Relaxation rate of a kinetically constrained spin chain

In equilibrium the sites of an infinite chain independently hold 0 or 1, with probabilities 1/2 and 1/2. Site i is redrawn at rate 1 in the surroundings 0·01, 0·11, 1·00, 1·01, 1·11 and at rate 2 in the surroundings 0·00 (the dot is site i), and is frozen otherwise. Bound the generator's gap Δ.

All bounds are rounded outwards (lower ones down, upper ones up). The percentage width comes from the printed bounds, as does the percentage after “at least”, which is rounded down.

Minus the generator is H = Σhᵢ, where hᵢ = g(1 − average over site i), and the rate g depends on the context, which is written with a dot for that site. A site with 11 on its right is always mobile, so that string can spread to free any site, and only constants are invariant.

On 2 free sites (in parentheses) between fixed ones, the nonzero blocks of H are
0(00,01,10,11)00: [[4,−2,−2,0], [−2,2,0,0], [−2,0,3,−1], [0,0,−1,1]]/2, characteristic polynomial x(2x³ − 10x² + 13x − 4), eigenvalues 0, 0.449, 1.43, 3.12
0(00,01,10,11)01: [[3,−1,−2,0], [−1,1,0,0], [−2,0,3,−1], [0,0,−1,1]]/2, characteristic polynomial x(x − 1)(x² − 3x + 1), eigenvalues 0, (3 − √5)/2, 1, (3 + √5)/2
0(00,10)10 (and 3 more with this spectrum): [[1,−1], [−1,1]]/2, eigenvalues 0, 1
0(00,01,10,11)11 (and 1 more with this spectrum): [[2,−1,−1,0], [−1,2,0,−1], [−1,0,2,−1], [0,−1,−1,2]]/2, eigenvalues 0, 1 (×2), 2
1(00,01,10,11)00: [[3,−2,−1,0], [−2,2,0,0], [−1,0,2,−1], [0,0,−1,1]]/2, characteristic polynomial x(4x³ − 16x² + 17x − 4), eigenvalues 0, 0.329, 1.26, 2.41
1(00,01,10,11)01: [[2,−1,−1,0], [−1,1,0,0], [−1,0,2,−1], [0,0,−1,1]]/2, characteristic polynomial x(x − 1)(2x² − 4x + 1), eigenvalues 0, (2 − √2)/2, 1, (2 + √2)/2

On 3 free sites, the slowest blocks of H are
0(000,001,010,011,100,101,110,111)01: [[5,−1,−2,0,−2,0,0,0], [−1,2,0,0,0,−1,0,0], [−2,0,3,−1,0,0,0,0], [0,0,−1,2,0,0,0,−1], [−2,0,0,0,4,−1,−1,0], [0,−1,0,0,−1,2,0,0], [0,0,0,0,−1,0,2,−1], [0,0,0,−1,0,0,−1,2]]/2, characteristic polynomial x(x − 1)(16x⁶ − 160x⁵ + 608x⁴ − 1120x³ + 1040x² − 450x + 69), eigenvalues 0, 0.332, 0.677, 1, 1.37, …
1(000,001,010,011,100,101,110,111)01: [[4,−1,−2,0,−1,0,0,0], [−1,2,0,0,0,−1,0,0], [−2,0,3,−1,0,0,0,0], [0,0,−1,2,0,0,0,−1], [−1,0,0,0,3,−1,−1,0], [0,−1,0,0,−1,2,0,0], [0,0,0,0,−1,0,2,−1], [0,0,0,−1,0,0,−1,2]]/2, characteristic polynomial x(x − 1)(x − 2)(16x⁵ − 112x⁴ + 276x³ − 296x² + 135x − 21), eigenvalues 0, 0.332, 0.574, 1, 1.28, …
1(000,010,100,110)10: [[2,−1,−1,0], [−1,1,0,0], [−1,0,2,−1], [0,0,−1,1]]/2, characteristic polynomial x(x − 1)(2x² − 4x + 1), eigenvalues 0, (2 − √2)/2, 1, (2 + √2)/2

A short certificate, checked exactly, is M = 0.35{h₁,h₂} + 0.4{h₂,h₃} + 0.25{h₃,h₄} + 0.5{h₁,h₃} + 0.5{h₂,h₄} + {h₁,h₄} + ΣᵢΣ_P aᵢ(P) g(P) Pᵢ ≥ 0, where h = Σg(P) P, with one projector P for each context:
context | g | a₁, a₂, a₃, a₄ | g − Σa
0·00 | 2 | 0.37, 0.55, 0.5, 0.29 | 0.29
0·01 | 1 | −0.13, 0.3, 0.43, 0.11 | 0.29
0·11 | 1 | 0.35, 0.55, −0.14, −0.05 | 0.29
1·00 | 1 | 0.13, 0.18, 0.3, 0.1 | 0.29
1·01 | 1 | 0, 0.25, 0.33, 0.13 | 0.29
1·11 | 1 | 0.35, 0.06, 0.2, 0.1 | 0.29
The anticommutators have total weight 1 at each distance up to 3, as in H², and farther terms commute and have products ≥ 0. So the translates of M add up to at most H² − 0.29H, and Δ ≥ 0.29.

Upper bounds. A test function Σₓe^(ikx)uₓ gives Δ ≤ f/S, its Dirichlet form over its variance, per site. Below, [w] is 1 where the string w occurs and 0 elsewhere. For u = [11] at k = 0, f sums probability × rate × |change|² over one direction of each move that contributes: 0(1→0)11 1/16 × 1/2 × 1; 1(1→0)0 1/8 × 1/2 × 1; 1(1→0)11 1/16 × 1/2 × 4. S is the Fourier sum of the covariances at all distances. The best few distinct bounds from each length of string, with k the best multiple of π/2 or π/3 for each u:
u | mean | covariance at distance 0, 1, … | k | S | f | Δ ≤
[0] | 1/2 | 1/4 | 0 | 1/4 | 7/32 | 7/8
[01] | 1/4 | 3/16, −1/16 | π | 5/16 | 1/4 | 4/5
[11] | 1/4 | 3/16, 1/16 | 0 | 5/16 | 7/32 | 7/10
[010] | 1/8 | 7/64, −1/64, 1/64 | π | 11/64 | 9/64 | 9/11
[110] | 1/8 | 7/64, −1/64, −1/64 | π/3 | 7/64 | 5/64 | 5/7
[0101] | 1/16 | 15/256, −1/256, 3/256, −1/256 | π | 25/256 | 3/32 | 24/25
[01010] | 1/32 | 31/1024, −1/1024, 7/1024, −1/1024, … | π | 51/1024 | 15/256 | 20/17
[010101] | 1/64 | 63/4096, −1/4096, 15/4096, −1/4096, … | π | 105/4096 | 37/1024 | 148/105
Optimizing u on 2, 3, 7, 9 sites (2, 4, 64, 256 parameters, 0.3 s) gives Δ ≤ 0.685, 0.520, 0.49801, 0.49793 at k = 0.

Lower bounds. Let εₘ be the least nonzero level of m consecutive terms with the worst fixed boundary. Terms more than 2 apart commute, so their products are ≥ 0, and ‖h‖ ≤ 2. Squaring the block and adding its translates, as Knabe did, then gives Δ ≥ (mεₘ − 2² × 2)/(m − 2), which no length below makes positive. More flexibly, a semidefinite program makes Σᵢⱼhᵢhⱼ/(m − |i − j|) − γΣhᵢ/m + Y⊗1 − 1⊗Y ≥ 0 on the block, where Y acts on the excited states of m − 1 terms, within each class of strings that they connect. Over all translates Y cancels and only distant products are missing, so H² ≥ γH and Δ ≥ γ.
m | largest matrix | εₘ ≥ | that boundary | unknowns in Y | γ | seconds
3 | 8 | 0.2928 | 1…10 | 40 | 0.349 | 0.05
4 | 16 | 0.3321 | 1…10 | 192 | 0.470 | 0.08
5 | 32 | 0.3321 | 1…10 | 832 | 0.4953 | 0.3
6 | 64 | 0.3321 | 1…10 | 3456 | 0.49741 | 8
7 | 128 | 0.3321 | 0…01 | – | not run | 0.06
8 | 256 | 0.3321 | 0…01 | – | not run | 0.2

What mattered at m = 5. Each version of that inequality is limited by a worst block state (uncertified), whose products at distance 0, 1, … add up to about the best γ, in units of its energy. With Y = 0 it has ≈0, ≈0, 1, 41, 58% of its energy on successive terms, whereas Y forces equal shares.
version | % of its energy in the leading contexts | products by distance | γ
Y = 0 | 1·01: 29, 0·01: 28, 1·00: 28, 0·00: 14, the rest: 1 | 1.138, −0.983, −0.030, ≈0, ≈0 | 0.124
no products beyond distance 2 | 1·00: 48, 1·01: 21, 1·11: 11, 0·01: 7, the rest: 13 | 1.065, −0.479, −0.191 | 0.395
full | 1·00: 43, 1·01: 25, 1·11: 19, 0·11: 8, the rest: 5 | 1.025, −0.333, −0.236, 0.031, 0.008 | 0.4953

So 0.49741 ≤ Δ ≤ 0.49793, a width of 0.10% of the upper bound. The level ε₈ ≤ 0.3322, with ≈0, ≈0, ≈0, ≈0, 1, 20, 49, 30% of its energy on successive terms (averaged over its degenerate states), lies at least 33% below Δ: the ends put it inside the bulk gap.